17 free fermions in a polyomino of 13 squares

· · · A · ·
B C D E · ·
F G H I J K
· L · M · ·

A to M are unit squares. Spinless fermions fill the lowest 17 levels λₙ of the continuum −∇² in their union, which has hard walls. Bound each level and the total energy. Which level is sin πx sin πy?

Bounds are rounded outwards (lower ones down, upper ones up). Gaps and percentages come from the printed bounds.

With area 13, the Li–Yau bound on the sum is 2π×17²/13 ≥ 139.6. Cutting the region into rectangles, and freeing each side that isn't entirely wall, lowers every level. A rectangle's levels are π² times the sum of (half-waves/length)² along x and y:

piece | size | hard on | levels/π²
A | 1×1 | left, right, top | 1 + (1/2)² = 5/4; too high: 1 + (3/2)² = 13/4
BCDFGH | 3×2 | left, top | (1/6)² + (1/4)² = 13/144; (1/2)² + (1/4)² = 5/16; (1/6)² + (3/4)² = 85/144; (5/6)² + (1/4)² = 109/144; (1/2)² + (3/4)² = 13/16; (5/6)² + (3/4)² = 181/144; (7/6)² + (1/4)² = 205/144; too high: (1/6)² + (5/4)² = 229/144
E | 1×1 | right | (1/2)² + 0 = 1/4; (1/2)² + 1 = 5/4; too high: (3/2)² + 0 = 9/4
IM | 1×2 | bottom | 0 + (1/4)² = 1/16; 0 + (3/4)² = 9/16; 1 + (1/4)² = 17/16; 0 + (5/4)² = 25/16; 1 + (3/4)² = 25/16; too high: 1 + (5/4)² = 41/16
JK | 2×1 | right, bottom, top | (1/4)² + 1 = 17/16; (3/4)² + 1 = 25/16; too high: (5/4)² + 1 = 41/16
L | 1×1 | left, right, bottom | 1 + (1/2)² = 5/4; too high: 1 + (3/2)² = 13/4

Hard partitions raise every level:

piece | size | levels/π²
A, L, M | 1×1 | 1 + 1 = 2; too high: 1 + 2² = 5
BCDEFGHI | 4×2 | (1/4)² + (1/2)² = 5/16; (1/2)² + (1/2)² = 1/2; (3/4)² + (1/2)² = 13/16; (1/4)² + 1 = 17/16; (1/2)² + 1 = 5/4; 1 + (1/2)² = 5/4; (3/4)² + 1 = 25/16; (5/4)² + (1/2)² = 29/16; 1 + 1 = 2; (1/4)² + (3/2)² = 37/16; (1/2)² + (3/2)² = 5/2; (3/2)² + (1/2)² = 5/2; too high: (5/4)² + 1 = 41/16
JK | 2×1 | (1/2)² + 1 = 5/4; 1 + 1 = 2; too high: (3/2)² + 1 = 13/4

Crouzeix–Raviart levels μₙ on triangles of diameter at most h give 1/λₙ ≤ 1/μₙ + (0.1893h)² (Liu). This proves λ₁₉ ≥ 25.1, which lets the Lehmann–Goerisch method turn 18 piecewise polynomial Ritz functions into lower bounds. Level by level, there are four lower bounds and two upper ones:

n | ≥ cut | ≥ enclosing 6×4 box | ≥ Liu | ≥ Lehmann | ≤ Ritz | ≤ partitioned
1 | 0.61 | 0.89 | 2.76 | 2.7939 | 2.7940 | 3.09
2 | 0.89 | 1.71 | 4.32 | 4.3772 | 4.3773 | 4.94
3 | 2.46 | 2.74 | 7.03 | 7.1233 | 7.1234 | 8.02
4 | 3.08 | 3.08 | 8.38 | 8.5245 | 8.5247 | 10.49
5 | 5.55 | 3.56 | 9.33 | 9.4905 | 9.4906 | 12.34
6 | 5.82 | 4.93 | 10.67 | 10.8104 | 10.8105 | 12.34
7 | 7.47 | 5.00 | 11.90 | 12.0317 | 12.0319 | 12.34
8 | 8.01 | 5.82 | 13.29 | 13.4769 | 13.4771 | 15.43
9 | 10.48 | 6.64 | 13.76 | 13.9951 | 13.9953 | 17.89
10 | 10.48 | 6.85 | 14.47 | 14.6974 | 14.6976 | 19.74
11 | 12.33 | 7.47 | 15.39 | 15.6763 | 15.6765 | 19.74
12 | 12.33 | 8.01 | 16.54 | 16.8175 | 16.8177 | 19.74
13 | 12.33 | 9.32 | 17.96 | 18.2630 | 18.2634 | 19.74
14 | 12.40 | 9.93 | 19.35 | 19.7391 | 19.7393 | 19.74
15 | 14.05 | 10.14 | 21.29 | 21.7281 | 21.7300 | 22.83
16 | 15.42 | 10.48 | 21.83 | 22.3203 | 22.3222 | 24.68
17 | 15.42 | 10.96 | 22.40 | 22.9387 | 22.9428 | 24.68

Below, bracketing sums the cut and partitioned columns, and the finer Liu row and the last row sum theirs. The other rows are separate runs. Rows with a polynomial degree use Lehmann–Goerisch and Ritz, on meshes that are plain or graded towards the re-entrant corners. Liu's totals are compared with the last upper bound.

method | size | total ≥ | total ≤ | gap/upper | time
bracketing | 6 and 5 pieces | 149 | 268 | 44% | –
Liu, h = 0.50 | 290 edges | 186.4 | – | 21% | 40 ms
Liu, h = 0.13 | 4904 edges | 230.6 | – | 1.8% | 0.5 s
degree 2 | 83 functions | no bound, as Ritz value 18 is 28.49 | 260.2 | – | 6 ms
degree 3 | 202 functions | 222 | 237 | 6.3% | 20 ms
degree 3, graded | 814 functions | 230.3 | 235.4 | 2.2% | 50 ms
degree 5, graded | 4076 functions | 234.803 | 234.815 | 0.0051% | 0.3 s

The function sin πx sin πy vanishes on every grid line, so 2π² = 19.739… is an exact level. Only the enclosure of λ₁₄ contains it, so it is that level, and simple. It has 13 nodal domains, where Courant's theorem allows 14.